A one-dimensional cluster A₂BC with contact forces

The real line holds two bosons A of mass 1, one particle B of mass 3 and a fixed centre C. H = Σpᵢ²/2mᵢ + Σgᵢⱼδ(xᵢ − xⱼ) over six pairs (ħ = 1), where g(AA) = −1, g(AB) = −1, g(AC) = −2 and g(BC) = −2. Is A₂BC stable, and where is the bottom E of its spectrum?

Decimal bounds, including those on the margin of stability, are rounded outwards (lower ones down, upper ones up). Percentages come from the printed bounds.

A pair of reduced mass μ has the cusp exp(−κ|x|), with κ = −μg: κ(AA) = 1 × 1/2 = 1/2, κ(AB) = 1 × 3/4 = 3/4, κ(AC) = 2 × 1 = 2 and κ(BC) = 2 × 3 = 6. So A₂ is bound at −½ × 1/2 × 1 = −1/4, AB is bound at −½ × 3/4 × 1 = −3/8, AC is bound at −½ × 2 × 2 = −2 and BC is bound at −½ × 6 × 2 = −6.

Share each particle's kinetic energy equally among its attractive pairs (three for A, three for B), which then have reduced masses μ(AA) = 3/2, μ(AB) = 9/4, μ(AC) = 3 and μ(BC) = 9. That gives E ≥ −Σμg²/2 = −33.

Barta: E is at least the least Hψ/ψ of any positive ψ. The product ψ of the six cusps cancels every δ, and decays in each gap at the rate a = Σκ of the pairs spanning it. With vᵢ = −∂ᵢ ln ψ/mᵢ, the six orderings up to reflection have
ordering | a | v | Hψ/ψ = −Σ½mv² | probability, rounded to sum to 1
AABC | 13/4, 11/2, 10 | −13/4, −9/4, −3/2, 0 | −169/32 − 81/32 − 27/8 = −179/16 | 0.1722
AACB | 13/4, 11/2, 15/2 | −13/4, −9/4, 0, 5/2 | −169/32 − 81/32 − 75/8 = −275/16 | 0.2296
ABAC | 13/4, 37/4, 10 | −13/4, −2, −3/4, 0 | −169/32 − 6 − 9/32 = −185/16 | 0.1024
ABCA | 13/4, 37/4, 13/4 | −13/4, −2, 0, 13/4 | −169/32 − 6 − 169/32 = −265/16 | 0.3150
ACAB | 13/4, 37/4, 15/2 | −13/4, 0, 7/4, 5/2 | −169/32 − 49/32 − 75/8 = −259/16 | 0.1365
BAAC | 15/2, 37/4, 10 | −5/2, −7/4, −3/4, 0 | −75/8 − 49/32 − 9/32 = −179/16 | 0.0443
The least value, in AACB, proves E ≥ −275/16 = −17.1875. The probabilities go as 1/Πa, and averaging with their unrounded values gives E ≤ −14.9789.

The v need not be a gradient. Squaring ∂ᵢ + mᵢvᵢ proves E ≥ −max Σ½mv² whenever the separation speeds of two neighbours, before and after their exchange, add up to at least −2g: 2 for AA, 2 for AB, 4 for AC and 4 for BC. The centre C keeps v = 0. The optimum rounds to this, with v reversed and negated in mirror images.
ordering | v | Σ½mv²
AABC | −3.67, −2.67, −1.8, 0 | 15.1589
AACB | −3.26, −2.26, 0, 2.2 | 15.1276
ABAC | −3.6, −2.3, −1.17, 0 | 15.09945
ABCA | −3.21, −2, 0, 2.83 | 15.1565
ACAB | −2.85, 0, 1.74, 2.53 | 15.1764
BAAC | −2.85, −2.15, −1.15, 0 | 15.15625
In ABCA, for instance, AB has 1.21 + 0.79 = 2 with BACA, BC has 2 + 2 = 4 with ACBA and CA has 2.83 + 1.17 = 4 with ABAC. Hence E ≥ −15.1764.

For an upper bound, let the rate in a gap depend freely on the two groups that it separates: a = 3.1 for A–ABC, 7.3 for B–A₂C, 10.6 for C–A₂B, 5.5 for A₂–BC and 9.3 for AB–AC.
ordering | probability, rounded to sum to 1 | v | Σ½mv² | contacts Σga
AABC | 0.1619 | −3.1, −2.4, −1.7, 0 | 12.02 | −3.1 − 5.5 − 21.2 = −29.8
AACB | 0.2351 | −3.1, −2.4, 0, 73/30 | 16.57 | −3.1 − 11 − 14.6 = −28.7
ABAC | 0.0958 | −3.1, −31/15, −1.3, 0 | 12.06 | −3.1 − 9.3 − 21.2 = −33.6
ABCA | 0.3274 | −3.1, −31/15, 0, 3.1 | 16.02 | −3.1 − 18.6 − 6.2 = −27.9
ACAB | 0.1391 | −3.1, 0, 2, 73/30 | 15.69 | −6.2 − 18.6 − 7.3 = −32.1
BAAC | 0.0407 | −73/30, −2, −1.3, 0 | 11.73 | −7.3 − 9.3 − 21.2 = −37.8
The unrounded entries give E ≤ −15.0290, and sums of 3, 8 and 24 such functions, with identical particles told apart and then symmetrized, give −15.0428, −15.0725 and −15.0844 (0.86 s).

Against E ≤ −15.0844, relative gaps are 119% for shared kinetic energy, 14% for Barta and 0.42% for the unrounded v, whose bound is −15.1478 (10 ms). Uncertified, the optimum's multipliers (and the trial state) give probability 0.347 (0.334) to ABCA, 0.248 (0.241) to AACB and 0.139 (0.151) to AABC, the trial state's three likeliest orderings, while ⟨δ⟩ is 1.70 (1.66) for AA, 2.30 (2.26) for AB, 2.77 (2.76) for AC and 6.46 (6.46) for BC.

The same bound on the fragments gives thresholds of at least −9.8048 for A + ABC, −25/4 for A₂ + BC, at least −5.1883 for B + A₂C, −19/8 for AB + AC and at least −1.3349 for C + A₂B. So A₂BC is stable, by at least 5.2796, or about 35% of |E|.